Two-sided Dirac bounds for a muon bound to a uniformly charged Ag nucleus

In the continuum in three dimensions (ħ = c = 1, unit mass), the radial Dirac equations are G′ + κG/r = (1 + E − V)F and F′ − κF/r = (1 − E + V)G, with V = −0.343(3 − r²/9.61)/6.2 for r < 3.1 and −0.343/r beyond. This models a fixed nucleus with Z = 47, with rounded parameters and no other forces, and mc² is taken as 105.7 MeV. Bound the lowest level above −1 for κ = −3 (3d5/2) and κ = 2 (3d3/2). Errors are relative to the binding energy 1 − E.

Bounds are rounded outwards (lower ones down, upper ones up). Errors come from the printed numbers.

Eliminating F shows that Q = ∫[(G′ + κG/r)²/(1 + E − V) + (1 − E + V)G²] dr vanishes on an eigenfunction. Its denominator is positive for E > −1, as V ≤ 0. Completing the square with any guess y(r) for −F/G gives Q ≥ ∫(1 + y²)(L − E)G² dr, where L = V + (1 − y² + y′ − 2κy/r)/(1 + y²). So E ≥ inf L. Since Q falls as E rises, any G with Q < 0 at a trial energy under 1 puts a level below it (Talman's minimax). Averages are taken in G². From a simple start, and with coefficients from convex optimization, each step adds the term that does best and can be rounded and proved in interval arithmetic, with near ties going to the shorter formula. A few of the others, picked by rank, are compared with it, using unrounded and uncertified optima. The tables give L at a few radii, the lower bound's error, and the time to round and prove it. Errors are measured from the middle of a validated node count's interval.

Take κ = −3 (3d5/2). As V ≥ −0.343/r, E ≥ √(1 − (0.343/3)²) ≥ 0.993442443 (0.0011%).
1. With y = 0.0573548, y′ + 6y/r = 0.3441288/r and L ≥ 0.993442425, tightest at r = ∞.
A node count gives 0.9934425173 < E < 0.9934425174.
step | L(10) | L(19) | L(29) | L(42) | L(60) | error | time
1 | 0.993442473 | 0.993442450 | 0.993442442 | 0.993442437 | 0.993442433 | 0.0014% | 20 ms
G = r³ e^(−0.12r) has ⟨V⟩ ≈ −0.01371991 and ⟨0.12²/(1.993455 − V)⟩ ≈ 0.00717433, whose sum is below −0.006545, so E ≤ 0.993455 (0.19%). G = r^2.99 e^(−0.115r) has ⟨V⟩ ≈ −0.01319223282 and ⟨(0.01/r + 0.115)²/(1.99344258 − V)⟩ ≈ 0.00663480831, whose sum is below −0.00655742, so E ≤ 0.99344258 (0.00096%). The Schrödinger equation gives about 0.9934640, rest mass included, which these bounds exclude even without the node count.

Take κ = 2 (3d3/2).
1. With y = −2.315/r + 0.053, y′ − 4y/r = 11.575/r² − 0.212/r and L ≥ 0.99317, tightest at r ≈ 26.
2. Adding r/(25 + r²) removes 98% of the error. That gain would be 99% as large with r/(1 + r). With y = −2.31/r + 0.05715 − 0.1678r/(25 + r²), y′ − 4y/r = 11.55/r² − 0.2286/r + 0.839(15 + r²)/(25 + r²)² and L ≥ 0.9933947, tightest at r ≈ 11 and 31.
3. Adding 1/(1 + r) removes 64% of the error. That gain would be 88% as large with e^(−0.1r). With y = −2/r + 0.05751 − 0.054r/(25 + r²) − 0.4458/(1 + r), y′ − 4y/r = 10/r² − 0.23004/r + 0.27(15 + r²)/(25 + r²)² + 0.4458(4 + 5r)/(r(1 + r)²) and L ≥ 0.9933975, tightest at r ≈ 16 and 38.
A node count gives 0.9933990592 < E < 0.9933990593.
step | L(10) | L(19) | L(29) | L(42) | L(60) | error | time
1 | 0.99557 | 0.99332 | 0.99318 | 0.99334 | 0.99355 | 3.5% | 0.1 s
2 | 0.9934004 | 0.9933998 | 0.9933949 | 0.9933980 | 0.9934088 | 0.066% | 0.3 s
3 | 0.9934152 | 0.9933979 | 0.9933977 | 0.9933976 | 0.9933983 | 0.024% | 0.4 s
G = r³ e^(−0.12r) has ⟨V⟩ ≈ −0.013719906 and ⟨(5/r − 0.12)²/(1.9934064 − V)⟩ ≈ 0.007126248, whose sum is below −0.0065936, so E ≤ 0.9934064 (0.11%). G = r^2.94 e^(−0.114r) has ⟨V⟩ ≈ −0.01329990770 and ⟨(4.94/r − 0.114)²/(1.99339909 − V)⟩ ≈ 0.00669899168, whose sum is below −0.00660091, so E ≤ 0.99339909 (0.00047%).

Without the node counts, the best bounds above put E(2) − E(−3) between −0.00477 and −0.00458 MeV, which fixes the sign of this spin–orbit splitting.